Moment hierarchy for the mixed-field Ising antiferromagnet on the bilayer star lattice, J = (1, 1, 1), g = 1, h = 1.5

Spins 1/2 with Pauli matrices X, Y, Z sit on the infinite bilayer star lattice. Its 2D cell has twelve sites (A1 to A12), and A5(0,−1) is A5 shifted by (0,−1) cells. Each cell's 24 bonds form three symmetry classes:
class 1, J₁ = 1: A1–A3, A1–A12, A2–A7, A2–A9, A3–A12, A4–A5, A4–A8, A5–A8, A6–A10, A6–A11, A7–A9, A10–A11 (in a layer, making triangles)
class 2, J₂ = 1: A1–A5(0,−1), A2–A6(0,−1), A3–A4, A7–A11(−1,0), A8–A12(1,0), A9–A10 (in a layer, making dimers)
class 3, J₃ = 1: A1–A2, A3–A9, A4–A10, A5–A6, A7–A12, A8–A11 (rungs, making dimers)
H = Σ J ZᵢZⱼ − h Σ Xᵢ − g Σ Zᵢ counts each bond once, with g = 1 and h = 1.5. Bound the ground-state energy per site, e.

Bounds and proved ranges are rounded outwards (lower ends down, upper ends up). Gaps and percentages come from the printed numbers.

Let z₁, z₂, z₃ be the means of ⟨ZZ⟩ over each class, x that of ⟨X⟩ over the sites and m that of ⟨Z⟩ over the sites. Then e = z₁ + 0.5 z₂ + 0.5 z₃ − 1.5 x − m. A site's X term anticommutes with its half of its bonds plus its Z term, of norm 3. Their squares add, so e ≥ −√(1.5² + 3²) ≥ −3.3542.

Any state bounds e from above. These repeat a unit along the given cell vectors, perhaps with commuting or disjoint gates on top, so that interval arithmetic can evaluate them on the infinite lattice.
optimized unit | repeated by | e ≤
twelve unentangled spins | (1,0) (0,1) | −1.8353
twelve spins with 24 commuting gates exp(−iθSᶻSᶻ), one a bond, in local axes | (1,0) (0,1) | −1.8849
two 12-site clusters | (1,0) (1,−2) | −1.8985
two 12-site clusters joined by four 4-site gates | (1,0) (1,−2) | −1.9098

The matrix ⟨P†Q⟩ over any list of operators is positive semidefinite in every state. A ground state averaged over symmetries keeps its energy, so entries can be equated under translations and 24 point operations, and many vanish or coincide by spin symmetries and time reversal. Optimizing over the remaining entries, or moments, is a semidefinite program, whose dual certificate is verified in interval arithmetic. The list is centred on A1, with 1 included, and reach is the sum of an operator's sites' distances from the centre, in bonds. For example, with A1, A3, A5(0,−1), A2 as sites 0 to 3, the matrix's real part includes
P \ Q | Z₀ | Z₁ | Z₂ | Z₃ | iY₀
Z₀ | 1 | z₁ | z₂ | z₃ | x
Z₁ | z₁ | 1 | ⟨Z₁Z₂⟩ | ⟨Z₁Z₃⟩ | 0
Z₂ | z₂ | ⟨Z₁Z₂⟩ | 1 | ⟨Z₂Z₃⟩ | 0
Z₃ | z₃ | ⟨Z₁Z₃⟩ | ⟨Z₂Z₃⟩ | 1 | 0
iY₀ | x | 0 | 0 | 0 | 1

rung | operators added (how many) | moments | e ≥ | relative gap to −1.9098 | uncertified z₁, z₂, z₃, x, m | seconds
1 | X, Y, Z to reach 1 (15); H's own bond strings to reach 1 (4) | 38 | −2.0528 | 7.5% | −0.34, −0.62, −0.62, 0.66, 0.10 | <0.1
2 | X, Y, Z to reach 2 (36); H's own bond strings to reach 4 (17) | 151 | −2.0128 | 5.4% | −0.33, −0.60, −0.61, 0.65, 0.10 | <0.1
3 | other Pauli strings on bonds to reach 2 (40) | 437 | −1.9590 | 2.6% | −0.26, −0.52, −0.52, 0.71, 0.11 | 0.1
4 | products of spins two steps apart to reach 2 (108) | 1295 | −1.9454 | 1.9% | −0.25, −0.50, −0.50, 0.72, 0.11 | 2
5 | X, Y, Z to reach 3 (66); H's own bond strings to reach 6 (34); three-spin products to reach 2 (162) | 4244 | −1.9374 | 1.4% | −0.25, −0.50, −0.50, 0.72, 0.11 | 32
Three-spin products live on connected triples.

Starting from rung 4's −1.9454, each group of operators is either dropped or extended by one shell, and the extensions' gains were used to choose rung 5:
operators | e ≥ if dropped | next reach (how many) | moments | e ≥ if extended
X, Y, Z | −1.9498 | 3 (66) | 1866 | −1.9410
H's own bond strings | −1.9630 | 5 (31) | 1587 | −1.9445
other Pauli strings on bonds | −1.9579 | 3 (120) | 2509 | −1.9420
products of spins two steps apart | −1.9590 | 3 (144) | 1691 | −1.9444
three-spin products | absent | 2 (162) | 1654 | −1.9429
Dropping H's own bond strings costs most, 0.0176 or 49% of that rung's gap. Of the extensions that were run, that of X, Y, Z gains most, 0.0044 or 12% of that rung's gap.

Rung 5 raises the −3.3542 found by hand to −1.9374, with a separate certificate that isn't printed. So −1.9374 ≤ e ≤ −1.9098, which is 0.0745 to 0.1021 below the unentangled state's −1.8353. Diagonalizing 12 sites with periods (1,0) (0,1) gives an uncertified −1.9393, which the lower bound rules out for the infinite lattice. Minimizing and maximizing a mean under rung 4 and e ≤ −1.9098 bounds it too.
symmetry-averaged mean | rung 5, uncertified | best trial state | proved range
z₁ | −0.249 | −0.242 | −0.312 to −0.152
z₂ | −0.495 | −0.478 | −0.691 to −0.264
z₃ | −0.500 | −0.500 | not run
x | 0.717 | 0.709 | not run
m | 0.115 | 0.115 | 0.022 to 0.211
ZZ on A1–A7 (2 steps) | 0.233 | not run | 0.121 to 0.309
ZZ on A1–A6(0,−1) (2 steps) | 0.470 | not run | 0.216 to 0.680
ZZ on A1–A10 (3 steps) | −0.193 | not run | −0.307 to −0.033
ZZ on A1–A8 (3 steps) | −0.091 | not run | not run
ZZ on A1–A11 (4 steps) | 0.124 | not run | not run

At other values of g, rung 4 and a state with commuting gates, its repeating unit and angles chosen afresh for each row, give these bounds, beside some of the rung's uncertified means:
g | e ≥ | e ≤ | relative gap | m | ZZ on A1–A7
0.25 | −1.8928 | −1.8329 | 3.3% | 0.03 | 0.24
0.5 | −1.9032 | −1.8430 | 3.3% | 0.06 | 0.24
0.75 | −1.9206 | −1.8603 | 3.2% | 0.08 | 0.24
1.25 | −1.9779 | −1.9175 | 3.1% | 0.15 | 0.23
1.5 | −2.0186 | −1.9583 | 3.1% | 0.18 | 0.23
2 | −2.1261 | −2.0673 | 2.8% | 0.25 | 0.23